Is the ground state in a magnetic field rotationally symmetric?

(a) A particle in the plane has H = −∇² − BL + B²r²/4 + v, with L its angular momentum, B = 2 and v = r²/2 − 8r. Let E(m) be its lowest energy with L = m. Without a field the ground state has m = 0. Prove or refute that it still has.
(b) As in (a), with B = 3.
(c) As in (a), with B = 10.

Bounds are rounded outwards (lower ones down, upper ones up). Differences and percentages come from the rounded numbers as printed.

(a) For ψ = rᵐe^(imθ)f(r) with m ≥ 0, f is a radial function in 2m + 2 dimensions with V = v + B²r²/4 − mB, and E(−m) = E(m) + 2mB.

For m = 5, V = 3r²/2 − 8r − 10. The state f = e^(−a²r²/2) has ⟨rⁿ⁺²⟩/⟨rⁿ⟩ = (n + 12)/(2a²) and ⟨r⟩ = 693√π/(512a), and kinetic energy 6a². So ⟨H⟩ = 6a² + 9/a² − 693√π/(64a) − 10, which has a minimum near a = 0.745, and a = 3/4 gives E(5) ≤ 27/8 + 16 − 231√π/16 − 10 = 75/8 − 231√π/16 < −16.21.

For m = 0, V = 3r²/2 − 8r. For real W(r), integrating ‖ψ′ + Wψ‖² by parts gives H = A†A + U, with A = d/dr + W and U = V + div W − W², where div W = W′ + W/r (it is enough to treat ψ that vanish near r = 0). As A†A ≥ 0, E(0) ≥ inf U, and a number lies under U if the difference can be written with no negative term. With W = ar, U = (3/2 − a²)r² − 8r + 2a, and inf U is largest near a = 0.137. For W = r/3,
  div W = 2/3 and W² = r²/9
  U = 25r²/18 − 8r + 2/3
  U + 87/8 = 25r²/18 − 8r + 277/24 = (25/18)(r − 72/25)² + 13/600 ≥ 0
so E(0) ≥ −87/8 > −10.88.

So the claim is false. Uncertified, the levels for m = 0 to 5 are −9.487, −11.312, −12.841, −14.149, −15.290 and −16.302. The proved E(0) − E(5) ≥ −10.88 + 16.21 = 5.33 is 78% of the numerical difference.

(b) For m = 5, V = 11r²/4 − 8r − 15. The state f = e^(−a²r²/2) has ⟨rⁿ⁺²⟩/⟨rⁿ⟩ = (n + 12)/(2a²) and ⟨r⟩ = 693√π/(512a), and kinetic energy 6a². So ⟨H⟩ = 6a² + 33/(2a²) − 693√π/(64a) − 15, which has a minimum near a = 1.03, and a = 1 gives E(5) ≤ 6 + 33/2 − 693√π/64 − 15 = 15/2 − 693√π/64 < −11.69.

For m = 0, V = 11r²/4 − 8r. With W = ar, U = (11/4 − a²)r² − 8r + 2a, and inf U is largest near a = 0.415. For W = r/2,
  div W = 1 and W² = r²/4
  U = 5r²/2 − 8r + 1
  U + 27/5 = 5r²/2 − 8r + 32/5 = (5/2)(r − 8/5)² ≥ 0
so E(0) ≥ −27/5 = −5.4.

So the claim is false. Uncertified, the levels for m = 0 to 5 are −4.353, −6.581, −8.235, −9.583, −10.734 and −11.744. The proved E(0) − E(5) ≥ −5.4 + 11.69 = 6.29 is 85% of the numerical difference.

(c) For m = 5, V = 51r²/2 − 8r − 50. The state f = e^(−a²r²/2) has ⟨rⁿ⁺²⟩/⟨rⁿ⟩ = (n + 12)/(2a²) and ⟨r⟩ = 693√π/(512a), and kinetic energy 6a². So ⟨H⟩ = 6a² + 153/a² − 693√π/(64a) − 50, which has a minimum near a = 2.17, and a = 9/4 gives E(5) ≤ 243/8 + 272/9 − 77√π/16 − 50 = 763/72 − 77√π/16 < 2.07.

For m = 0, V = 51r²/2 − 8r. With W = ar, U = (51/2 − a²)r² − 8r + 2a, and inf U is largest near a = 4.16. For W = 4r,
  div W = 8 and W² = 16r²
  U = 19r²/2 − 8r + 8
  U − 120/19 = 19r²/2 − 8r + 32/19 = (19/2)(r − 8/19)² ≥ 0
so E(0) ≥ 120/19 > 6.31.

So the claim is false. Uncertified, the levels for m = 0 to 5 are 6.804, 5.315, 4.228, 3.340, 2.576 and 1.899. The proved E(0) − E(5) ≥ 6.31 − 2.07 = 4.24 is 86% of the numerical difference.